A local average in the hard-core lattice gas on the medial martini lattice

The infinite medial martini lattice has sites A to F in each cell (x,y). The bonds are A–B, A–C, A–E(1,−1), A–F(0,−1), B–C, B–D, B–E, C–D, C–F, D–E, D–F, E–F(−1,0) and their translates, where a bare letter means cell 0. Each site holds n = 0 or 1 particles. The Boltzmann weight has a factor (1 − nᵢnⱼ) for each bond and (2/3)^nᵢ for each site. Bound ⟨nᵢ⟩ on site F, averaged over the lattice's symmetries, in any periodic Gibbs state.

Bounds are rounded outwards (lower ones down, upper ones up), and the gaps between them come from the printed numbers.

Averaging over lattice symmetries keeps a state Gibbs. In a Gibbs state any finite set of free sites has Boltzmann probabilities given its boundary (the Dobrushin–Lanford–Ruelle equations), but the boundary's distribution is unknown. So any quantity's average lies between its least and greatest conditional mean, and terms that average to zero by symmetry may be added to it first. The tables give these conditional means, with one boundary state for each distinct row of means, and in each ⟨X⟩ is the wanted average. Boundary states that break an exclusion, or leave the free sites no allowed state, cannot occur and are left out.

Let site 0 = A be free, with the boundary 1 = B, 2 = C, 3 = E(1,−1), 4 = F(0,−1). Take X = n₀ and Y = (n₃ + n₄)/2. By symmetry ⟨X⟩ = ⟨Y⟩.
boundary | odds 0:1 | X | Y | X − (X − Y) | X − (4/9)(X − Y)
0000 | 3:2 | 2/5 | 0 | 0 | 2/9
0001 | 1:0 | 0 | 1/2 | 0.500 | 2/9
0100 | 1:0 | 0 | 0 | 0 | 0
X − (X − Y) is least at 0000 and 0100, so ⟨X⟩ ≥ 0. X − (4/9)(X − Y) is greatest at 0000 and 0001, so ⟨X⟩ ≤ 2/9.

Let sites 0 = A, 1 = B and 2 = C be free, with the boundary 3 = E(1,−1), 4 = F(0,−1), 5 = D, 6 = E, 7 = F. Take X = n₀ and Y = (n₃ + n₄)/2. By symmetry ⟨X⟩ = ⟨Y⟩.
boundary | odds 000:001:010:100 | X | Y | X − (4/13)(X − Y) | X − (4/9)(X − Y)
00000 | 3:2:2:2 | 2/9 | 0 | 2/13 | 0.123
00001 | 3:0:2:2 | 2/7 | 0 | 0.198 | 0.159
00011 | 3:0:0:2 | 2/5 | 0 | 0.277 | 2/9
01000 | 3:2:2:0 | 0 | 1/2 | 2/13 | 2/9
X − (4/13)(X − Y) is least at 00000 and 01000, so ⟨X⟩ ≥ 2/13. X − (4/9)(X − Y) is greatest at 00011 and 01000, so ⟨X⟩ ≤ 2/9.

Using every such identity gives a linear program for the boundary states' probabilities. Each row below adds one set of free sites, which replaces any that it contains. Gaps are relative to |⟨nᵢ⟩|, which is 0.179 at the last row's midpoint.
region added | unknowns | ⟨nᵢ⟩ ≥ | ⟨nᵢ⟩ ≤ | gap | time
each single site | 10 | 0.123 | 0.223 | 56% | 0.02 s
B, C | 13 | 0.131 | 0.223 | 51% | 0.01 s
E(1,−1), A | 20 | 0.131 | 0.197 | 37% | 0.02 s
A, B | 35 | 0.175 | 0.187 | 6.7% | 0.04 s
B, C, D | 31 | 0.175 | 0.187 | 6.7% | 0.03 s
A, B, C | 25 | 0.1754 | 0.1829 | 4.2% | 0.02 s
A, B, C, D | 19 | 0.1754 | 0.1829 | 4.2% | 0.02 s
A, B, C, D, E | 24 | 0.1771 | 0.1829 | 3.2% | 0.02 s
A, B, C, D, E, F | 19 | 0.1771 | 0.1829 | 3.2% | 0.02 s
B(0,−1), C(0,−1), D(0,−1), F(0,−1), A, B, C | 47 | 0.17887 | 0.17946 | 0.33% | 0.04 s

In row 10, the range is [0.0000, 0.3273] from one region and its own symmetries alone, [0.1771, 0.1812] with identities between single sites and [0.1788, 0.1795] with those between pairs. The largest shifts, in total variation, that each neighbour alone can cause in a site's distribution sum to as much as 4×2/5 = 1.60, so Dobrushin's criterion does not apply. With the weight (2/3)^(nᵢ) changed to w^(nᵢ), row 10 gives [0.1362, 0.1364] at w = 1/3, [0.1614, 0.1618] at w = 1/2, [0.1895, 0.1904] at w = 4/5 and [0.1946, 0.1956] at w = 7/8.